Random isotopes in a harmonic triangular superlattice: the zero-point energy

Atoms of mass 1 on the infinite triangular superlattice (a triangular lattice with A on one of its three sublattices and B on the others) have one displacement x each. An A site (1/3 of all) has 6 AB bonds, and a B site has 3 AB bonds and 3 BB bonds. A bond costs ½K(x_i − x_j)², with K = 1 (AB) and 3 (BB), and each site has a tether ½x². Independently, with probability 1/2, each A atom has its mass multiplied by 2.
Bound the quantum ground-state energy per atom, e, with ħ = 1.

Bounds and ranges, including those in percent, are rounded outwards (lower ends down, upper ends up). Gaps and other percentages come from the printed bounds.

Let ξ = 1 or 1/2 be the factor on an A atom's inverse mass, so that ξ_k = ⟨ξᵏ⟩ = 3/4, 5/8, 9/16, 17/32. With D the force-constant matrix in mass-weighted coordinates, e = ½ tr √D per atom. This is 1.5998929 to 1.5998930 if every ξ = 1, and 1.4734598 to 1.4734599 if every ξ = 1/2. It is jointly concave in the ξ's and, as a trace norm, jointly convex in their square roots. By Jensen's inequality, the uniform crystal with ξ = 3/4 gives e ≤ 1.541948, and that with ξ = 0.7285 ≤ ⟨√ξ⟩² gives e ≥ 1.536548. With Φ the force constants, D has the spectrum of D′ = √Φ M⁻¹ √Φ, which is linear in the ξ's. Raising one ξ lowers D′^(−1/2), and with it the slope of e in any other, so e is also concave in the probability. Two pure domains thus give e ≥ 1/2 × 1.5998929 + 1/2 × 1.4734598 ≥ 1.536676.

At most μ₀ = 1 mode per atom can have ω > 0. The moments μ_k = tr Dᵏ per atom are sums over closed walks on the atoms. Staying has the weight 7/m on A and 13/m on B, and stepping along a bond −K/m. Using one A atom j times brings a factor ξ_j:
μ₁ = 26/3 + (7/3)ξ₁ = 125/12
μ₂ = 392/3 + 4ξ₁ + (49/3)ξ₂ = 1151/8
μ₃ = 6500/3 + 42ξ₁ + 42ξ₂ + (343/3)ξ₃ = 109859/48
μ₄ = 114308/3 + 464ξ₁ + 416ξ₂ + 16ξ₁² + 392ξ₃ + (2401/3)ξ₄ = 1259691/32

Now 2e sums ω over the modes, and μ_k sums ω²ᵏ. By Hölder's inequality, e ≤ ½√(μ₀μ₁) ≤ 1.6138 and e ≥ ½√(μ₁³/μ₂) ≥ 1.4014. Polynomials that are nonnegative for ω ≥ 0 and have no odd power beyond ω, summed over the modes, do better:
(ω − 2)²(ω − 4)²(ω² + 12ω + 44) = ω⁶ − 48ω⁴ + 1200ω² − 3456ω + 2816 ≥ 0, so 6912e ≤ 2816μ₀ + 1200μ₁ − 48μ₂ + μ₃, or e ≤ 1.5479.
ω(ω − 3)²(ω − 4)²(61ω³ + 854ω² + 4309ω + 8232) = 61ω⁸ − 3194ω⁶ + 64621ω⁴ − 762480ω² + 1185408ω ≥ 0, so 2370816e ≥ 762480μ₁ − 64621μ₂ + 3194μ₃ − 61μ₄, or e ≥ 1.4990.

Such polynomials with n double roots need the moments up to μ_2n, and the best roots are Gauss nodes. The moments are exact, from an expansion in the fluctuations of ξ with the listed number of terms.
n | μ_2n/μ_(2n−1) | terms | e ≥ | e ≤ | gap/upper bound | seconds from n − 1 to n
2 | 17.2 | 273 | 1.505 | 1.546 | 2.7% | 0.002
3 | 18.6 | 997 | 1.5262 | 1.5385 | 0.80% | 0.004
4 | 19.3 | 3088 | 1.5335 | 1.5372 | 0.24% | 0.006
5 | 19.8 | 9289 | 1.53529 | 1.53685 | 0.10% | 0.01
6 | 20.1 | 26966 | 1.53612 | 1.53674 | 0.040% | 0.04
8 | 20.6 | 213488 | 1.536579 | 1.536688 | 0.0071% | 0.4
10 | 20.9 | 1598030 | 1.536661 | 1.536683 | 0.0014% | 4
The moments haven't caught up with the lower bound from uniform crystals, and 1.536676 ≤ e ≤ 1.536683.

The random mixture lies at most 0.00044% above two pure domains. At other probabilities, with n = 9 or the domains for the lower bound:
probability | μ₁ | μ₂ | e ≥ | e ≤ | excess over domains
0.1 | 653/60 | 149.575 | 1.587249 (domains) | 1.587253 | at most 0.00022%
0.25 | 257/24 | 147.4375 | 1.568284 (domains) | 1.568291 | at most 0.00041%
0.75 | 10.125 | 140.3125 | 1.505068 (domains) | 1.505076 | at most 0.00053%
0.9 | 9.95 | 138.175 | 1.486103 (domains) | 1.486109 | at most 0.00040%